Onsager's bound for 56 ions in a round harmonic trap

56 classical point ions move in three dimensions: 12 of kind A (charge q = 1, stiffness s = 1), 40 of kind B (charge q = 2, stiffness s = 3) and 4 of kind C (charge q = 3, stiffness s = 4). A pair at distance r has the energy qq′/r, and the trap gives each particle qsρ²/2, where ρ is its distance from the centre. A charge 4 of the same sign is fixed at the centre. Enclose the lowest energy E₀.

Bounds are rounded outwards (lower ones down, upper ones up). Percentage gaps come from the printed bounds.

Onsager's idea is to smear each charge over a ball of radius a. By Newton's theorem that can only lower the repulsions, and it adds the self-energy 3q²/(5a). The result is a charged fluid, whose energy is convex in its density, so it can't lie below the fluid's equilibrium.

The fluid. A layer that encloses the charge y balances at ρ³ = y/s, and adds (3/2)(sy²)^(1/3) per unit charge, whose integral is 0.9(sy⁵)^(1/3). Stiffer kinds lie inside, with empty gaps between them.
kind | y | ρ | energy
C | 4 to 16 | 1 to 1.587 | 130.7
B | 16 to 96 | 1.747 to 3.175 | 2480.7
A | 96 to 108 | 4.579 to 4.762 | 392.9
The total is 3004.3.

Smearing also raises a particle's trap energy by (3/10)qsa². The two costs are least at a³ = q/s, when the ball has the fluid's density, and then total 0.9q²/a. The table uses the unrounded a.
kind | a | cost each | cost in all
A | 1 | 0.9 | 10.8
B | 0.8736 | 4.12097 | 164.8
C | 0.9086 | 8.9152 | 35.7
Subtracting 211.3 gives E₀ ≥ 2793.0.

The best of 300 numerical descents gives 2793.0 ≤ E₀ ≤ 2807.6. Its particles lie at these ρ:
kind | fluid | crystal | 2a | median distance to the nearest particle of any kind
A | 4.58–4.76 | 12 at 4.62–4.64 | 2.00 | 2.31
B | 1.75–3.17 | 1 at 1.72, 39 at 2.37–2.67 | 1.75 | 1.39
C | 1.00–1.59 | 4 at 1.24–1.25 | 1.82 | 1.50

Overlapping balls account for 3.5% of the gap (uncertified, from unrounded values): 107 BB pairs within 1.75, the closest at 1.33 (3.2%) and 19 BC pairs within 1.78, the closest at 1.50 (0.3%). The rest is the smeared crystal's energy above the fluid's. Relative to the correlation energy, 196.7, by which the crystal undercuts the 3004.3 of the fluid, the gap is 7.4%. Other shapes, each at its best size, do no better:
smearing | lower bound | gap
hollow spheres | 2782.4 | 13%
Gaussian clouds | 2785.8 | 11%
balls of one radius, 0.885 | 2792.8 | 7.5%

By the virial theorem the trap holds a third of E₀, so in any ground state its energy is between 931.0 and 935.9.